Vibrational levels v = 0 to 5 of ¹²⁸Te²H⁻

The ¹Σ⁺ state of ¹²⁸Te²H⁻, not rotating, is modelled in cm⁻¹ on the whole line by

H = −19.13 d²/dx² + V, V = 27920y² − 900y³ + 500y⁴ + 600y⁶, y = 1 − e⁻ˣ < 1.

Here x = 1.5(r − 1.673) for a bond length r in Å, and the reduced mass 1.9829 u gives the kinetic coefficient K = 19.13. V was fitted to CCSD(T)/def2-TZVPPD energies from 1.36 to 2.32 Å (rms error 2 cm⁻¹ about its unrounded minimum) and made to keep a single well outside that range; the rounded numbers define H.

Enclose the eigenvalues E₀ < … < E₅. Could a single Morse curve have these 6 levels? All claims are about this model, not about experiment.

Bounds, including derived ones and any figure marked "at least", are rounded outwards (lower ones down, upper ones up). Unless stated otherwise, widths and differences come from the printed numbers.

A lower bound on E₅ from a trial function needs one on E₆ first. The Morse curve M = 27800(y − 0.002)² − 11 lies under V, since V − M ≈ 10.89 + 111.2y + 120y² − 900y³ + 500y⁴ + 600y⁶ is never negative for y ≤ 1 (Sturm's theorem). Its levels, 1455.595(v + ½) − 19.13(v + ½)² − 11, are lower bounds by the min–max principle: E₀ ≥ 712.0, E₁ ≥ 2129.3, E₂ ≥ 3508.4, E₃ ≥ 4849.2, E₄ ≥ 6151.7, E₅ ≥ 7416.0 and E₆ ≥ 8642.1.

As trial functions take φ_v = exp(−(37.7 − v)x − 38.3e⁻ˣ) L_v^(75.4 − 2v)(76.6e⁻ˣ), with L a Laguerre polynomial. They are the eigenfunctions of a Morse curve close to 28062(y − 0.00261)², and their mean energies ε and variances σ² are rational. Kato's inequalities, ε − σ²/(β − ε) ≤ E_v ≤ ε + σ²/(ε − α) for E_(v−1) ≤ α < ε < β ≤ E_(v+1), pass each level's best bound so far to its neighbour. Going down, the first step is 7452.272 − 846.2/(8642.1 − 7452.272) for E₅. Going up from E₀ ≤ 726.27, the first step is 2148.782 + 332.9/1422.512 for E₁.

v | ε | σ² | lower | upper
0 | 726.262 | 169.6 | 726.14 | 726.27
1 | 2148.782 | 332.9 | 2148.54 | 2149.02
2 | 3532.492 | 313.4 | 3532.25 | 3532.72
3 | 4877.548 | 303.4 | 4877.31 | 4877.78
4 | 6184.096 | 447.1 | 6183.74 | 6184.44
5 | 7452.272 | 846.2 | 7451.56 | 7452.94

Lehmann's method uses all functions at once: if (H − λ)(H − 8642.1) is negative on a j-dimensional space, at least j levels lie between λ and 8642.1, and as at most 6 lie below that, E_(6−j) > λ. Take exp(−(32.7 + k)x − 38.3e⁻ˣ) for k = 0, …, N − 1, which span φ₀ to φ₅ at N = 6. With Ritz values from above, the widths, in parts per million of the fundamental (1423 cm⁻¹), are as follows. The first row is the table above, and the others are taken before rounding. Only the first row's time includes optimizing the exponents.

functions | E₀ | E₁ | E₂ | E₃ | E₄ | E₅ | time
one each | 91 | 340 | 330 | 330 | 490 | 970 | 500 ms
N = 6 | 0.059 | 1.2 | 9.5 | 32 | 99 | 430 | 8 ms
N = 10 | <0.001 | <0.001 | <0.001 | <0.001 | 0.023 | 0.31 | 8 ms
N = 14 | <0.001 | <0.001 | <0.001 | <0.001 | <0.001 | <0.001 | 10 ms

Combining the same 6 functions divides the width by 1500 for E₀, and by 2.3 for E₅. For v = 2, ε is provably below E_v (by 0.027), so the mean alone would have been a false upper bound. The best of these enclosures for ¹²⁸Te²H⁻, rounded outwards, are:

v | E_v | E_v − 2E_(v−1) + E_(v−2)
0 | [726.1521, 726.1522] | –
1 | [2148.7775, 2148.7776] | –
2 | [3532.5191, 3532.5192] | [−38.8840, −38.8836]
3 | [4877.5467, 4877.5468] | [−38.7142, −38.7138]
4 | [6184.0174, 6184.0175] | [−38.5571, −38.5567]
5 | [7452.0763, 7452.0764] | [−38.4120, −38.4116]

A Morse spectrum has equal second differences, so these levels are not one. Extrapolating it from the lowest three gives 10E₂ − 15E₁ + 6E₀ for v = 5. That lies in [7450.4396, 7450.4427], and is too low by at least 1.6 cm⁻¹.

Gaps and ratios use the printed bounds unless stated. Intermediate decimals and uncertified values are each rounded from full precision.